# A lower bound from separate bonds, with squares for the couplings between them: one C–H σ bond and one C–N σ bond of N-methylformamide

N-methylformamide (C₂H₅NO, SMILES CNC=O, with its heavy atoms numbered from the left). Bond lengths in Å: N–C3 1.34; C3–H9 1.11. We keep 4 electrons in 4 atom-centred combinations of RHF/6-31G orbitals, and freeze the other 28. They are 1 = sp(N→C3), 2 = sp(C3→N), 3 = sp(C3→H9), 4 = s(H9). Only the Coulomb integrals (pp|qq) and the larger exchange integrals (pq|pq) are kept, and the mean field of the others is included in h.

H = Σ h_pq E_pq + ½ Σ (pq|rs) (E_pq E_rs − δ_qr E_ps), where E_pq = a†_p↑ a_q↑ + a†_p↓ a_q↓. It is defined by these rounded integrals, in units of 10 millihartree, with h_pq = h_qp and (pq|rs) = (qp|rs) = (rs|pq). Any others are zero.
h11 = −199, h22 = −200, h33 = −205, h44 = −152, h12 = −59, h13 = −7, h14 = −5, h23 = −10, h24 = −2, h34 = −42
(11|11) = 97, (11|22) = 56, (11|33) = 41, (11|44) = 27, (22|22) = 81, (22|33) = 66, (22|44) = 37, (33|33) = 83, (33|44) = 50, (44|44) = 80
(23|23) = 6

Proved bounds are rounded outwards, the gaps between them come from the printed numbers, and a number after “at most” is rounded up. Means, estimates and other approximate numbers below are rounded one at a time, so a list of them can miss its exact total in the last digit, and one that shows as zero may just be small. The bounds and gains that are used to compare choices come from unrounded coefficients, so a proof with rounded ones can differ from them. Choices that are combined are tuned again together, so their gains do not simply add.

The aim is to bound the lowest energy E of 4 electrons from below, while solving nothing larger than two orbitals. Write E12 for E_pq with p = 1 and q = 2, n1 = E11, T12 = E12 + E21, d1 = n1 (n1 − 1)/2 for double occupation, and |X|² = X†X.

An exchange integral K = (pq|pq) contributes −½ K n_p n_q − 2K S_p·S_q + K P_pq to H, where S_p is the spin in orbital p and P_pq = (E_pq² + E_qp²)/2 moves a pair. Between fragments, count its first term as part of the Coulomb repulsion.

## Choosing the fragments

Keep together pairs of orbitals that form bonds in the Hartree–Fock state, and give each fragment the number of electrons that it has there, rounded:
A: orbitals 1 and 2, joined by h12 = −59, with two electrons
B: orbitals 3 and 4, joined by h34 = −42, with two electrons
Solving each bond in the mean field of the rest gives occupations near m = (1.2, 0.8, 1.1, 0.9). The potential that these put on each orbital from the other fragments is (69.4, 102.6, 99.6, 62). Measure each fragment's excess of electrons Q, and each bond's dipole D, from them:
QA = n1 + n2 − 2, QB = n3 + n4 − 2
DA = (n1 − n2)/2 − 0.2, DB = (n3 − n4)/2 − 0.1

Then, with the mean field's double counting as the constant,
H = −165.36 + HA + HB + W − 7 T13 − 5 T14 − 10 T23 − 2 T24 − 12 S2·S3 + 6 P23
HA = −129.6 n1 − 97.4 n2 + 97 d1 + 81 d2 + 56 n1 n2 − 59 T12
HB = −105.4 n3 − 90 n4 + 83 d3 + 80 d4 + 50 n3 n4 − 42 T34
W = 42 QA QB + 20 QA DB − 16 QB DA − 12 DA DB

## A trial state

Each bond's lowest singlet comes from a 3 × 3 matrix. With the electrons created in the order of their orbitals, up before down, the fragments' states are close to
φA = 50|20⟩ + 48|↑↓⟩ − 48|↓↑⟩ + 35|02⟩, with ⟨HA⟩ ≈ −275.50 and ⟨DA²⟩ ≈ 0.43
φB = 47|20⟩ + 50|↑↓⟩ − 50|↓↑⟩ + 36|02⟩, with ⟨HB⟩ ≈ −215.89 and ⟨DB²⟩ ≈ 0.40
From the unrounded means, their product Φ has an energy of about −656.74. Mixing in a little of what the couplings do to it, in amounts that are tuned numerically with the whole of H, gives
ψ = (1 + 0.05 DA DB + 0.02 E23 + 0.04 E31 + 0.05 E32 + 0.02 E41) Φ
and summing exactly over its determinants shows that E ≤ −657.15.

## A first bound

Each T lies between −2 and 2, so the hops between fragments contribute at least −48. Each P_pq − 2 S_p·S_q is at least −1, as its two parts act on different occupations, so the exchange contributes at least −6. W has only cross terms, and since 2xy ≥ −x² − y², it becomes a sum of squares once enough of each Q² and D² is added. What is added is subtracted from that fragment's Hamiltonian. The amounts are tuned numerically. A Q² costs nothing so long as the fragment still prefers its own number of electrons, but a D² costs its mean value, so the tuning keeps those small.

Completing squares exactly, with the last Q eliminated, confirms that
W + 61.3 QA² + 49.5 QB² + 8 DA² + 8.8 DB² ≥ 0.
Subtract from each fragment's Hamiltonian all the terms that were added for it to complete squares, and also μQ, with μ = −10, which changes nothing as the Q add up to zero. Its lowest levels with each number of electrons, rounded down, are then these.

| fragment | 0 | 1 | 2 | 3 | 4 |
| --- | --- | --- | --- | --- | --- |
| A | −265.52 | −247.88 | −278.98 | −252.48 | −277.52 |
| B | −218.09 | −202.04 | −219.57 | −195.73 | −205.89 |

Adding the lowest of each gives E ≥ −165.36 − 48 − 6 − 278.98 − 219.57 = −717.91.

The lower bound is at most 60.76 below the upper bound. Evaluating each nonnegative part in ψ shows where that slack lies.

| part | slack |
| --- | --- |
| the bound on the hops | 47.42 |
| the bound on the exchange | 6.01 |
| the quadratic form | 6.88 |
| fragment A, above its lowest level | 0.19 |
| fragment B, above its lowest level | 0.25 |
| rounding of the total and of the rows above | 0.01 |

## What to improve

The couplings lower the energy from Φ to ψ by only about 0.41, as they act at second order, while this bound pays for them at first order. The cure is to use squares whose large part gives zero on Φ.

For the hops, it may help to use each bond's bonding and antibonding orbitals, which are nearly full and nearly empty unless the bond is stretched. Name them after the bond, with a star for antibonding. Before normalizing, simple ones are
A = (4, 3) and A* = (3, −4) on orbitals 1 and 2, with ⟨nA*⟩ ≈ 0.02 in φA
B = (1, 1) and B* = (1, −1) on orbitals 3 and 4, with ⟨nB*⟩ ≈ 0.02 in φB
Between the normalized orbitals, the hops are
−(84/√50) T(A, B) − (32/√50) T(A, B*) + (12/√50) T(A*, B) + (26/√50) T(A*, B*)

With the best coefficients, better squares would gain this much (computed, not proved).

| better squares for | gain |
| --- | --- |
| the hops as they stand | 26.12 |
| the hops in terms of bonding and antibonding orbitals | 45.13 |
| the exchange | 5.09 |
| the dipoles | 6.70 |

Combined with the exchange and the dipoles, the two ways of treating the hops would gain about 42.02 and 58.10 in all, when tuned together. Treat the hops in terms of bonding and antibonding orbitals, the exchange and the dipoles.

Besides rounding, two things can make a proof fall short: its tuning leaves safety margins, and it doesn't split a coupling between two fragments if either unrounded part would be under a fifth of it.

## Squares for the hops that Pauli's principle blocks

A hop τ T between two nearly full orbitals p and q can hardly act. Summing over spin, |α a_p† − τ a_q†|²/α = τ T_pq + α (2 − n_p) + (τ²/α)(2 − n_q), in which both new terms nearly vanish on Φ. Between two nearly empty orbitals, use |α a_p + τ a_q|²/α in the same way. With α tuned, and rounding up,
−(84/√50) T(A, B) + 13.2(2 − nA) + 10.7(2 − nB) ≥ 0
(26/√50) T(A*, B*) + 4.18 nA* + 3.24 nB* ≥ 0

## Squares for the charge transfer

Let [Q > 0] and [Q < 0] project on too many and too few electrons in the fragment of orbital p. Removing an electron from p either starts from Q > 0 or ends at Q < 0, so, summing over spin,
|α a_p [Q > 0] + τ a_q|²/α + |α′ a_p† [Q < 0] − τ a_q†|²/α′ = τ T_pq + α n_p [Q > 0] + (τ²/α) n_q + α′ (2 − n_p) [Q < 0] + (τ²/α′)(2 − n_q).
The terms with α and α′ act only on ionized fragments, whose levels have room to come down. A hop's coefficient can be split into a part τ for each of its ends, to use the room in both fragments. With tuned values, and rounding up,
−(18/√50) T(A, B*) + 5.2 nA [QA > 0] + 1.25 nB* + 36(2 − nA) [QA < 0] + 0.18(2 − nB*) ≥ 0
−(14/√50) T(A, B*) + 28 nB* [QB > 0] + 0.14 nA + 3.6(2 − nB*) [QB < 0] + 1.09(2 − nA) ≥ 0
(9/√50) T(A*, B) + 20 nA* [QA > 0] + 0.09 nB + 2.6(2 − nA*) [QA < 0] + 0.63(2 − nB) ≥ 0
(3/√50) T(A*, B) + 0.69 nB [QB > 0] + 0.27 nA* + 6.5(2 − nB) [QB < 0] + 0.03(2 − nA*) ≥ 0

## Squares for the exchange

The spin S_p of one orbital in a bond turns the bond's singlet into its triplet. So does the anti-Hermitian spin current S_pq − S_qp, where S_pq = ½ a_p† σ a_q with σ the Pauli matrices. A combination Y of the two annihilates the singlet if, apart from its sign, the current's coefficient is the covalent amplitude divided by the sum of the ionic ones. Rounding that gives
Y2 = S2 + 0.56(S12 − S21)
Y3 = S3 − 0.6(S34 − S43)

For a spin S_r in another fragment, summing over components, |α Y_p + ½ τ S_r|²/α = τ S_p·S_r + α |Y_p|² + (τ²/4α) S_r², and α can grow until an excited level of p's fragment comes down to its ground state. With tuned values, and rounding up,
−8 S2·S3 + 34|Y2|² + 0.48 S3² ≥ 0
−4 S2·S3 + 16|Y3|² + 0.25 S2² ≥ 0

Removing a pair from orbital p, with b_p = a_p↓ a_p↑, either starts from Q > 0 in its fragment or ends at Q < −1. With brackets for the projectors on these, and e_p = 1 − n_p + d_p for an empty orbital, the squares |α b_p [Q > 0] + τ b_q|²/α + |α′ b_p† [Q < −1] + τ b_q†|²/α′ give, after rounding up,
5 P23 + 38 d2 [QA > 0] + 0.66 d3 + 49 e2 [QA < −1] + 0.52 e3 ≥ 0
P23 + 5.9 d3 [QB > 0] + 0.17 d2 + 18 e3 [QB < −1] + 0.06 e2 ≥ 0

## Squares for the dispersion

Give half of each product of two dipoles to each of its bonds. The terms of W with a dipole are then Σ D V, where the fields are
VA = −16 QB − 6 DB
VB = 20 QA − 6 DA
D doesn't vanish on a bond's state φ, but the anti-Hermitian current E_pq − E_qp excites φ in nearly the same way. So R = D + y (E_pq − E_qp) nearly annihilates it, when y minimizes the length of Rφ:
RA = DA − 0.43(E12 − E21), with ⟨|RA|²⟩ ≈ 0.003 in φA
RB = DB − 0.41(E34 − E43), with ⟨|RB|²⟩ ≈ 0.000 in φB
The current drops out of the cross term of the square w |R + V/2w|² = w |R|² + D V + V²/4w, because it commutes with V. That replaces D V by −V²/4w, a polarization energy, and subtracts w |R|² from the bond's Hamiltonian. So w can grow until that brings one of the bond's other levels down to φ. Tuning all the coefficients together gives w = 23.7 for A and w = 31.8 for B. What is left of W is its terms with two Q, which we call W′.

## The improved bound

Completing squares exactly, with the last Q eliminated, confirms that
W′ − VA²/94.8 − VB²/127.2 + 24.3 QA² + 32.9 QB² + 0.5 DA² + 0.7 DB² ≥ 0.
Subtract from each fragment's Hamiltonian all the terms that were added for it to complete squares, and also μQ, with μ = −11, which changes nothing as the Q add up to zero. Its lowest levels with each number of electrons, rounded down, are then these.

| fragment | 0 | 1 | 2 | 3 | 4 |
| --- | --- | --- | --- | --- | --- |
| A | −275.07 | −275.78 | −276.79 | −276.01 | −225.92 |
| B | −215.67 | −217.14 | −217.71 | −217.08 | −210.83 |

Adding the lowest of each gives E ≥ −165.36 − 276.79 − 217.71 = −659.86.

The lower bound is at most 2.71 below the upper bound. Evaluating each nonnegative part in ψ shows where that slack lies.

| part | slack |
| --- | --- |
| the squares for T(A, B) | 0.61 |
| the squares for T(A, B*) | 0.27 |
| the squares for T(A*, B) | 0.20 |
| the squares for T(A*, B*) | 0.12 |
| the squares for S2·S3 | 0.33 |
| the squares for P23 | 0.31 |
| the square with RA | 0.14 |
| the square with RB | 0.06 |
| the quadratic form | 0.24 |
| fragment A, above its lowest level | 0.25 |
| fragment B, above its lowest level | 0.17 |
| rounding of the total and of the rows above | 0.01 |

## Result

So −659.86 ≤ E ≤ −657.15 is proved for this Hamiltonian. The window is 2.71 wide (about 27 millihartree). Diagonalizing in floating point gives E ≈ −657.22, which isn't part of the proof.

# The same method for one C–H σ bond and one C–N σ bond of N-methylformamide with its N–C3 bond stretched to 1.55 Å

N-methylformamide (C₂H₅NO, SMILES CNC=O, with its heavy atoms numbered from the left), with its N–C3 bond stretched from 1.34 to 1.55 Å. Bond lengths in Å: C3–H9 1.11. We keep 4 electrons in 4 atom-centred combinations of RHF/6-31G orbitals, and freeze the other 28. They are 1 = sp(N→C3), 2 = sp(C3→N), 3 = sp(C3→H9), 4 = s(H9). Only the Coulomb integrals (pp|qq) and the larger exchange integrals (pq|pq) are kept, and the mean field of the others is included in h.

H = Σ h_pq E_pq + ½ Σ (pq|rs) (E_pq E_rs − δ_qr E_ps), where E_pq = a†_p↑ a_q↑ + a†_p↓ a_q↓. It is defined by these rounded integrals, in units of 10 millihartree, with h_pq = h_qp and (pq|rs) = (qp|rs) = (rs|pq). Any others are zero.
h11 = −182, h22 = −193, h33 = −202, h44 = −150, h12 = −41, h13 = −7, h14 = −4, h23 = −12, h34 = −42
(11|11) = 89, (11|22) = 49, (11|33) = 36, (11|44) = 25, (22|22) = 77, (22|33) = 63, (22|44) = 36, (33|33) = 83, (33|44) = 50, (44|44) = 80
(23|23) = 6

The aim is to bound the lowest energy E of 4 electrons from below, while solving nothing larger than two orbitals.

## Choosing the fragments

Keep together pairs of orbitals that form bonds in the Hartree–Fock state, and give each fragment the number of electrons that it has there, rounded:
A: orbitals 1 and 2, joined by h12 = −41, with two electrons
B: orbitals 3 and 4, joined by h34 = −42, with two electrons
Solving each bond in the mean field of the rest gives occupations near m = (1.2, 0.8, 1.1, 0.9). The potential that these put on each orbital from the other fragments is (62.1, 98.4, 91.2, 58.8). Measure each fragment's excess of electrons Q, and each bond's dipole D, from them:
QA = n1 + n2 − 2, QB = n3 + n4 − 2
DA = (n1 − n2)/2 − 0.2, DB = (n3 − n4)/2 − 0.1

Then, with the mean field's double counting as the constant,
H = −153.24 + HA + HB + W − 7 T13 − 4 T14 − 12 T23 − 12 S2·S3 + 6 P23
HA = −119.9 n1 − 94.6 n2 + 89 d1 + 77 d2 + 49 n1 n2 − 41 T12
HB = −110.8 n3 − 91.2 n4 + 83 d3 + 80 d4 + 50 n3 n4 − 42 T34
W = 39.25 QA QB + 17.5 QA DB − 17.5 QB DA − 13 DA DB

## A trial state

Each bond's lowest singlet comes from a 3 × 3 matrix. With the electrons created in the order of their orbitals, up before down, the fragments' states are close to
φA = 50|20⟩ + 50|↑↓⟩ − 50|↓↑⟩ + 34|02⟩, with ⟨HA⟩ ≈ −233.71 and ⟨DA²⟩ ≈ 0.40
φB = 49|20⟩ + 50|↑↓⟩ − 50|↓↑⟩ + 35|02⟩, with ⟨HB⟩ ≈ −223.03 and ⟨DB²⟩ ≈ 0.40
From the unrounded means, their product Φ has an energy of about −609.96. Mixing in a little of what the couplings do to it, in amounts that are tuned numerically with the whole of H, gives
ψ = (1 + 0.06 DA DB + 0.02 E14 + 0.04 E23 + 0.02 E24 + 0.04 E31 + 0.08 E32 + 0.02 E41 − 0.03 E42) Φ
and summing exactly over its determinants shows that E ≤ −610.92.

## A first bound

Each T lies between −2 and 2, so the hops between fragments contribute at least −46. Each P_pq − 2 S_p·S_q is at least −1, as its two parts act on different occupations, so the exchange contributes at least −6.

Completing squares exactly, with the last Q eliminated, confirms that
W + 48.9 QA² + 49.6 QB² + 9.2 DA² + 9.1 DB² ≥ 0.
Subtract from each fragment's Hamiltonian all the terms that were added for it to complete squares, and also μQ, with μ = −13, which changes nothing as the Q add up to zero. Its lowest levels with each number of electrons, rounded down, are then these.

| fragment | 0 | 1 | 2 | 3 | 4 |
| --- | --- | --- | --- | --- | --- |
| A | −221.97 | −214.22 | −237.49 | −220.60 | −236.97 |
| B | −224.50 | −208.90 | −226.83 | −203.12 | −213.50 |

Adding the lowest of each gives E ≥ −153.24 − 46 − 6 − 237.49 − 226.83 = −669.56.

The lower bound is at most 58.64 below the upper bound.

| part | slack |
| --- | --- |
| the bound on the hops | 44.37 |
| the bound on the exchange | 6.02 |
| the quadratic form | 7.55 |
| fragment A, above its lowest level | 0.33 |
| fragment B, above its lowest level | 0.37 |

## What to improve

The couplings lower the energy from Φ to ψ by only about 0.96, as they act at second order, while this bound pays for them at first order.

For the hops, it may help to use each bond's bonding and antibonding orbitals, which are nearly full and nearly empty unless the bond is stretched. Before normalizing, simple ones are
A = (4, 3) and A* = (3, −4) on orbitals 1 and 2, with ⟨nA*⟩ ≈ 0.02 in φA
B = (1, 1) and B* = (1, −1) on orbitals 3 and 4, with ⟨nB*⟩ ≈ 0.03 in φB
Between the normalized orbitals, the hops are
−(80/√50) T(A, B) − (48/√50) T(A, B*) + (15/√50) T(A*, B) + (39/√50) T(A*, B*)

With the best coefficients, better squares would gain this much (computed, not proved).

| better squares for | gain |
| --- | --- |
| the hops as they stand | 22.18 |
| the hops in terms of bonding and antibonding orbitals | 40.95 |
| the exchange | 4.86 |
| the dipoles | 6.89 |

Combined with the exchange and the dipoles, the two ways of treating the hops would gain about 37.74 and 53.73 in all, when tuned together. Treat the hops in terms of bonding and antibonding orbitals, the exchange and the dipoles.

## Squares for the hops that Pauli's principle blocks

With α tuned, and rounding up,
−(80/√50) T(A, B) + 11.23(2 − nA) + 11.4(2 − nB) ≥ 0
(39/√50) T(A*, B*) + 5.6 nA* + 5.44 nB* ≥ 0

## Squares for the charge transfer

With tuned values, and rounding up,
−(28/√50) T(A, B*) + 5.67 nA [QA > 0] + 2.77 nB* + 32(2 − nA) [QA < 0] + 0.49(2 − nB*) ≥ 0
−(20/√50) T(A, B*) + 22 nB* [QB > 0] + 0.37 nA + 4.34(2 − nB*) [QB < 0] + 1.85(2 − nA) ≥ 0
(12/√50) T(A*, B) + 14 nA* [QA > 0] + 0.21 nB + 2.3(2 − nA*) [QA < 0] + 1.26(2 − nB) ≥ 0
(3/√50) T(A*, B) + 0.59 nB [QB > 0] + 0.31 nA* + 3.5(2 − nB) [QB < 0] + 0.06(2 − nA*) ≥ 0

## Squares for the exchange

The spin S_p of one orbital in a bond turns the bond's singlet into its triplet. So does the anti-Hermitian spin current S_pq − S_qp, where S_pq = ½ a_p† σ a_q with σ the Pauli matrices. A combination Y of the two annihilates the singlet if, apart from its sign, the current's coefficient is the covalent amplitude divided by the sum of the ionic ones. Rounding that gives
Y2 = S2 + 0.6(S12 − S21)
Y3 = S3 − 0.6(S34 − S43)

With tuned values, and rounding up,
−3 S2·S3 + 7.7|Y2|² + 0.3 S3² ≥ 0
−9 S2·S3 + 24|Y3|² + 0.85 S2² ≥ 0

Removing a pair from orbital p, with b_p = a_p↓ a_p↑, either starts from Q > 0 in its fragment or ends at Q < −1. With brackets for the projectors on these, and e_p = 1 − n_p + d_p for an empty orbital, the squares |α b_p [Q > 0] + τ b_q|²/α + |α′ b_p† [Q < −1] + τ b_q†|²/α′ give
3 P23 + 13 d2 [QA > 0] + 0.7 d3 + 30 e2 [QA < −1] + 0.3 e3 ≥ 0
3 P23 + 7.7 d3 [QB > 0] + 1.17 d2 + 34 e3 [QB < −1] + 0.27 e2 ≥ 0

## Squares for the dispersion

The terms of W with a dipole are then Σ D V, where the fields are
VA = −17.5 QB − 6.5 DB
VB = 17.5 QA − 6.5 DA
D doesn't vanish on a bond's state φ, but the anti-Hermitian current E_pq − E_qp excites φ in nearly the same way. So R = D + y (E_pq − E_qp) nearly annihilates it, when y minimizes the length of Rφ:
RA = DA − 0.41(E12 − E21), with ⟨|RA|²⟩ ≈ 0.003 in φA
RB = DB − 0.41(E34 − E43), with ⟨|RB|²⟩ ≈ 0.002 in φB
Tuning all the coefficients together gives w = 23 for A and w = 23.3 for B.

## The improved bound

Completing squares exactly, with the last Q eliminated, confirms that
W′ − VA²/92 − VB²/93.2 + 21.3 QA² + 31.2 QB² + DA² + DB² ≥ 0.
Subtract from each fragment's Hamiltonian all the terms that were added for it to complete squares, and also μQ, with μ = −11, which changes nothing as the Q add up to zero. Its lowest levels with each number of electrons, rounded down, are then these.

| fragment | 0 | 1 | 2 | 3 | 4 |
| --- | --- | --- | --- | --- | --- |
| A | −233.31 | −235.42 | −236.53 | −236.01 | −197.23 |
| B | −223.33 | −225.13 | −226.17 | −226.11 | −214.47 |

Adding the lowest of each gives E ≥ −153.24 − 236.53 − 226.17 = −615.94.

The lower bound is at most 5.02 below the upper bound.

| part | slack |
| --- | --- |
| the squares for T(A, B) | 0.88 |
| the squares for T(A, B*) | 0.71 |
| the squares for T(A*, B) | 0.43 |
| the squares for T(A*, B*) | 0.20 |
| the squares for S2·S3 | 0.53 |
| the squares for P23 | 0.53 |
| the square with RA | 0.18 |
| the square with RB | 0.15 |
| the quadratic form | 0.49 |
| fragment A, above its lowest level | 0.48 |
| fragment B, above its lowest level | 0.44 |

## Result

So −615.94 ≤ E ≤ −610.92 is proved for this Hamiltonian. The window is 5.02 wide (about 50 millihartree). Diagonalizing in floating point gives E ≈ −611.00, which isn't part of the proof.

# The same method for one C–H σ bond and one C–N σ bond of N-methylformamide with its N–C3 bond stretched to 2.20 Å

N-methylformamide (C₂H₅NO, SMILES CNC=O, with its heavy atoms numbered from the left), with its N–C3 bond stretched from 1.34 to 2.20 Å. Bond lengths in Å: C3–H9 1.11. We keep 4 electrons in 4 atom-centred combinations of RHF/6-31G orbitals, and freeze the other 28. They are 1 = sp(N→C3), 2 = sp(C3→N), 3 = sp(C3→H9), 4 = s(H9). Only the Coulomb integrals (pp|qq) and the larger exchange integrals (pq|pq) are kept, and the mean field of the others is included in h.

H = Σ h_pq E_pq + ½ Σ (pq|rs) (E_pq E_rs − δ_qr E_ps), where E_pq = a†_p↑ a_q↑ + a†_p↓ a_q↓. It is defined by these rounded integrals, in units of 10 millihartree, with h_pq = h_qp and (pq|rs) = (qp|rs) = (rs|pq). Any others are zero.
h11 = −145, h22 = −167, h33 = −196, h44 = −146, h12 = −16, h13 = −3, h14 = −1, h23 = −12, h24 = 8, h34 = −41
(11|11) = 73, (11|22) = 34, (11|33) = 27, (11|44) = 20, (22|22) = 63, (22|33) = 57, (22|44) = 34, (33|33) = 83, (33|44) = 50, (44|44) = 81
(23|23) = 6

The aim is to bound the lowest energy E of 4 electrons from below, while solving nothing larger than two orbitals.

## Choosing the fragments

Keep together pairs of orbitals that form bonds in the Hartree–Fock state, and give each fragment the number of electrons that it has there, rounded:
A: orbitals 1 and 2, joined by h12 = −16, with two electrons
B: orbitals 3 and 4, joined by h34 = −41, with two electrons
Solving each bond in the mean field of the rest gives occupations near m = (1.2, 0.8, 1.2, 0.8). The potential that these put on each orbital from the other fragments is (48.4, 92, 75.6, 51.2). Measure each fragment's excess of electrons Q, and each bond's dipole D, from them:
QA = n1 + n2 − 2, QB = n3 + n4 − 2
DA = (n1 − n2)/2 − 0.2, DB = (n3 − n4)/2 − 0.2

Then, with the mean field's double counting as the constant,
H = −131.68 + HA + HB + W − 3 T13 − T14 − 12 T23 + 8 T24 − 12 S2·S3 + 6 P23
HA = −96.6 n1 − 75 n2 + 73 d1 + 63 d2 + 34 n1 n2 − 16 T12
HB = −120.4 n3 − 94.8 n4 + 83 d3 + 81 d4 + 50 n3 n4 − 41 T34
W = 33.75 QA QB + 13.5 QA DB − 20.5 QB DA − 13 DA DB

## A trial state

Each bond's lowest singlet comes from a 3 × 3 matrix. With the electrons created in the order of their orbitals, up before down, the fragments' states are close to
φA = 42|20⟩ + 50|↑↓⟩ − 50|↓↑⟩ + 22|02⟩, with ⟨HA⟩ ≈ −158.24 and ⟨DA²⟩ ≈ 0.28
φB = 50|20⟩ + 47|↑↓⟩ − 47|↓↑⟩ + 31|02⟩, with ⟨HB⟩ ≈ −235.19 and ⟨DB²⟩ ≈ 0.40
From the unrounded means, their product Φ has an energy of about −525.11. Mixing in a little of what the couplings do to it, in amounts that are tuned numerically with the whole of H, gives
ψ = (1 + 0.08 DA DB + 0.02 E14 + 0.04 E23 + 0.04 E31 + 0.16 E32 + 0.02 E41 − 0.12 E42) Φ
and summing exactly over its determinants shows that E ≤ −527.82.

## A first bound

Each T lies between −2 and 2, so the hops between fragments contribute at least −48. Each P_pq − 2 S_p·S_q is at least −1, as its two parts act on different occupations, so the exchange contributes at least −6.

Completing squares exactly, with the last Q eliminated, confirms that
W + 30.8 QA² + 50.6 QB² + 11.1 DA² + 8.1 DB² ≥ 0.
Subtract from each fragment's Hamiltonian all the terms that were added for it to complete squares, and also μQ, with μ = −17, which changes nothing as the Q add up to zero. Its lowest levels with each number of electrons, rounded down, are then these.

| fragment | 0 | 1 | 2 | 3 | 4 |
| --- | --- | --- | --- | --- | --- |
| A | −157.65 | −154.98 | −161.67 | −154.82 | −160.85 |
| B | −236.73 | −220.05 | −238.49 | −219.00 | −235.13 |

Adding the lowest of each gives E ≥ −131.68 − 48 − 6 − 161.67 − 238.49 = −585.84.

The lower bound is at most 58.02 below the upper bound.

| part | slack |
| --- | --- |
| the bound on the hops | 43.02 |
| the bound on the exchange | 6.04 |
| the quadratic form | 7.60 |
| fragment A, above its lowest level | 0.58 |
| fragment B, above its lowest level | 0.77 |
| rounding of the total and of the rows above | 0.01 |

## What to improve

The couplings lower the energy from Φ to ψ by only about 2.71, as they act at second order, while this bound pays for them at first order.

For the hops, it may help to use each bond's bonding and antibonding orbitals, which are nearly full and nearly empty unless the bond is stretched. Before normalizing, simple ones are
A = (4, 3) and A* = (3, −4) on orbitals 1 and 2, with ⟨nA*⟩ ≈ 0.10 in φA
B = (4, 3) and B* = (3, −4) on orbitals 3 and 4, with ⟨nB*⟩ ≈ 0.02 in φB
Between the normalized orbitals, the hops are
−5.28 T(A, B) − 8.96 T(A, B*) + 2.04 T(A*, B) + 10.28 T(A*, B*)

With the best coefficients, better squares would gain this much (computed, not proved).

| better squares for | gain |
| --- | --- |
| the hops as they stand | 14.41 |
| the hops in terms of bonding and antibonding orbitals | 37.94 |
| the exchange | 4.78 |
| the dipoles | 6.15 |

Combined with the exchange and the dipoles, the two ways of treating the hops would gain about 28.88 and 48.13 in all, when tuned together. Treat the hops in terms of bonding and antibonding orbitals, the exchange and the dipoles.

## Squares for the hops that Pauli's principle blocks

With α tuned, and rounding up,
−5.28 T(A, B) + 3.02(2 − nA) + 9.24(2 − nB) ≥ 0
10.28 T(A*, B*) + 7.05 nA* + 15 nB* ≥ 0

## Squares for the charge transfer

With tuned values, and rounding up,
−2.96 T(A, B*) + 3.49 nA [QA > 0] + 2.52 nB* + 9.7(2 − nA) [QA < 0] + 0.91(2 − nB*) ≥ 0
−6 T(A, B*) + 20.1 nB* [QB > 0] + 1.8 nA + 10.7(2 − nB*) [QB < 0] + 3.37(2 − nA) ≥ 0
2.04 T(A*, B) + 8.5 nA* [QA > 0] + 0.49 nB + 1.72(2 − nA*) [QA < 0] + 2.42(2 − nB) ≥ 0

## Squares for the exchange

The spin S_p of one orbital in a bond turns the bond's singlet into its triplet. So does the anti-Hermitian spin current S_pq − S_qp, where S_pq = ½ a_p† σ a_q with σ the Pauli matrices. A combination Y of the two annihilates the singlet if, apart from its sign, the current's coefficient is the covalent amplitude divided by the sum of the ionic ones. Rounding that gives
Y3 = S3 − 0.58(S34 − S43)

With tuned values, and rounding up,
−12 S2·S3 + 14.4|Y3|² + 2.5 S2² ≥ 0

Removing a pair from orbital p, with b_p = a_p↓ a_p↑, either starts from Q > 0 in its fragment or ends at Q < −1. With brackets for the projectors on these, and e_p = 1 − n_p + d_p for an empty orbital, the squares |α b_p [Q > 0] + τ b_q|²/α + |α′ b_p† [Q < −1] + τ b_q†|²/α′ give
6 P23 + 9.54 d3 [QB > 0] + 3.78 d2 + 40 e3 [QB < −1] + 0.9 e2 ≥ 0

## Squares for the dispersion

The terms of W with a dipole are then Σ D V, where the fields are
VA = −20.5 QB − 6.5 DB
VB = 13.5 QA − 6.5 DA
D doesn't vanish on a bond's state φ, but the anti-Hermitian current E_pq − E_qp excites φ in nearly the same way. So R = D + y (E_pq − E_qp) nearly annihilates it, when y minimizes the length of Rφ:
RA = DA − 0.31(E12 − E21), with ⟨|RA|²⟩ ≈ 0.008 in φA
RB = DB − 0.41(E34 − E43), with ⟨|RB|²⟩ ≈ 0.001 in φB
Tuning all the coefficients together gives w = 19.8 for A and w = 23.4 for B.

## The improved bound

Completing squares exactly, with the last Q eliminated, confirms that
W′ − VA²/79.2 − VB²/93.6 + 16.5 QA² + 27.6 QB² + 1.6 DA² + 2 DB² ≥ 0.
Subtract from each fragment's Hamiltonian all the terms that were added for it to complete squares, and also μQ, with μ = −20, which changes nothing as the Q add up to zero. Its lowest levels with each number of electrons, rounded down, are then these.

| fragment | 0 | 1 | 2 | 3 | 4 |
| --- | --- | --- | --- | --- | --- |
| A | −143.38 | −166.26 | −166.46 | −165.87 | −143.52 |
| B | −237.96 | −239.50 | −239.84 | −239.20 | −223.58 |

Adding the lowest of each gives E ≥ −131.68 − 166.46 − 239.84 = −537.98.

The lower bound is at most 10.16 below the upper bound.

| part | slack |
| --- | --- |
| the squares for T(A, B) | 0.46 |
| the squares for T(A, B*) | 2.48 |
| the squares for T(A*, B) | 1.00 |
| the squares for T(A*, B*) | 1.02 |
| the squares for S2·S3 | 1.33 |
| the squares for P23 | 0.71 |
| the square with RA | 0.37 |
| the square with RB | 0.17 |
| the quadratic form | 1.00 |
| fragment A, above its lowest level | 1.06 |
| fragment B, above its lowest level | 0.57 |
| rounding of the total and of the rows above | −0.01 |

## Result

So −537.98 ≤ E ≤ −527.82 is proved for this Hamiltonian. The window is 10.16 wide (about 102 millihartree). Diagonalizing in floating point gives E ≈ −527.95, which isn't part of the proof.